Closed-form bounds for a C₂₄H₁₈ hydrocarbon with four hexagons in the Hubbard model

The molecule is C₂₄H₁₈, with the SMILES C=Cc1cccc2cc3cc(C=Cc4ccccc4)ccc3cc12. Its 24 carbons, numbered in that order, have one π orbital each, and the 27 bonds are 1–2–…–19, 20–21–22–23–24, 3–24, 7–24, 9–22, 11–20 and 14–19. The Hamiltonian is H = −t Σ hᵢⱼ + U Σ nᵢ↑nᵢ↓, where hᵢⱼ = Σσ (c†ᵢσ cⱼσ + h.c.) hops along a bond. Here t = 1 and U = 6, so energies are in units of t.

We bracket E₀, the lowest energy of this finite lattice model with 24 π electrons, from the bond graph and its spectrum. Working figures are rounded, while bounds come from interval arithmetic.

Bounds are rounded outwards (lower ones down, upper ones up), and working figures to the nearest. Gaps and percentages come from the printed bounds.

The graph is bipartite, with the 12 atoms 1, 3, 5, 7, 9, 11, 13, 15, 17, 19, 21 and 23 on one sublattice and 12 on the other, so by Lieb's theorem the ground state has spin 0. Its adjacency matrix A has no zero eigenvalues, and the eigenvalues are ±x, where y = x² solves y¹² − 27y¹¹ + 314y¹⁰ − … + 64 = 0. So x = 2.45990, 2.19495, 2.08595, 1.69710, 1.54638, 1.32732, 1.22006, 1.07677, 1, 0.82057, 0.55673 and 0.33977. Dropping the repulsion gives E₀ ≥ −2Σx ≥ −32.651.

At half filling the repulsion equals 3Σ(nᵢ − 1)². Give each atom all of its repulsion and half of each hop. Its d neighbours act as one orbital with hopping √d/2, so that star's lowest energy is 1.5 − √(2.25 + d). With one of degree 1, 16 of degree 2 and seven of degree 3, E₀ ≥ −0.3028 − 16×0.5616 − 7×0.7913 = −14.8275.

Langer and Mattis's bound splits H − 36 by spin, into two copies of Tσ + 1.5Σsᵢ(nᵢσ − ½), where Tσ is one spin's hopping and sᵢ = 2nᵢ,−σ − 1 = ±1 is conserved. With s the diagonal matrix of those signs, each is at least −½tr√(A² + 2.25 − 1.5(As + sA)). Changing sign on one sublattice reverses only the last term, so by concavity it can be dropped:
E₀ ≥ 36 − tr√(A² + 2.25) ≈ 36 − 2(2.8812 + 2.6585 + 2.5693 + 2.2650 + 2.1544 + 2.0029 + 1.9335 + 1.8465 + 1.8028 + 1.7098 + 1.6000 + 1.5380) = −13.9238, and the certified bound is E₀ ≥ −13.924.

For upper bounds, let the two spins fill the negative levels of −A with opposite staggered potentials ±Δ. At Δ = 2.6, with ω = √(x² + Δ²), each eigenvalue ±x contributes −x²/ω to the hopping energy and Δ/ω to the total staggered moment.

x | eigenvalues | ω | x²/ω | Δ/ω
2.45990 | 2 | 3.5793 | 1.6906 | 0.7264
2.19495 | 2 | 3.4026 | 1.4159 | 0.7641
2.08595 | 2 | 3.3333 | 1.3054 | 0.7800
1.69710 | 2 | 3.1049 | 0.9276 | 0.8374
1.54638 | 2 | 3.0251 | 0.7905 | 0.8595
1.32732 | 2 | 2.9192 | 0.6035 | 0.8907
1.22006 | 2 | 2.8720 | 0.5183 | 0.9053
1.07677 | 2 | 2.8141 | 0.4120 | 0.9239
1.00000 | 2 | 2.7857 | 0.3590 | 0.9333
0.82057 | 2 | 2.7264 | 0.2470 | 0.9536
0.55673 | 2 | 2.6589 | 0.1166 | 0.9778
0.33977 | 2 | 2.6221 | 0.0440 | 0.9916

The hopping energy is −16.8608, and the moment per atom is m = 0.87863. Each atom's double occupancy is (1 − mᵢ²)/4, and uneven moments only lower the total, so this spin-density wave's repulsion is at most 36(1 − m²) ≈ 8.2083, and E₀ ≤ −8.652. A self-consistent unrestricted determinant reaches −8.675, with |n↑ − n↓| = 0.94 (1), 0.89 (2, 4, 5, 6, 8, 10, 12, 13, 15, 16, 17, 18, 19, 20, 21, 23) and 0.84 (3, 7, 9, 11, 14, 22, 24) on the atoms in brackets.

A product of singlets puts the six-electron ground state on the hexagons {3, 4, 5, 6, 7, 24}, {9, 10, 11, 20, 21, 22} and {14, 15, 16, 17, 18, 19} (at most −2.6485 each) and the two-electron one on 1–2 and 12–13 (3 − √13 = −0.6056 each), and leaves one electron on each of atoms 8 and 23. The other seven bonds average to zero, so E₀ ≤ −9.156.

With the product of singlets, −13.924 ≤ E₀ ≤ −9.156, a gap of 52% of that state's binding energy from separate atoms. Redoing the closed-form constructions at other U, with Δ retuned (to 0, the free determinant, for U ≤ 1), gives:

U | E₀ ≥ | ≤ spin-density wave | ≤ product of singlets | gap to the best of these
0.5 | −29.837 | −29.650 | −25.356 | 0.63%
1 | −27.374 | −26.650 | −22.926 | 2.7%
2 | −23.314 | −20.651 | −18.700 | 13%
4 | −17.619 | −12.423 | −12.662 | 39%
8 | −11.396 | −6.599 | −7.088 | 61%
16 | −6.404 | −3.355 | −3.673 | 74%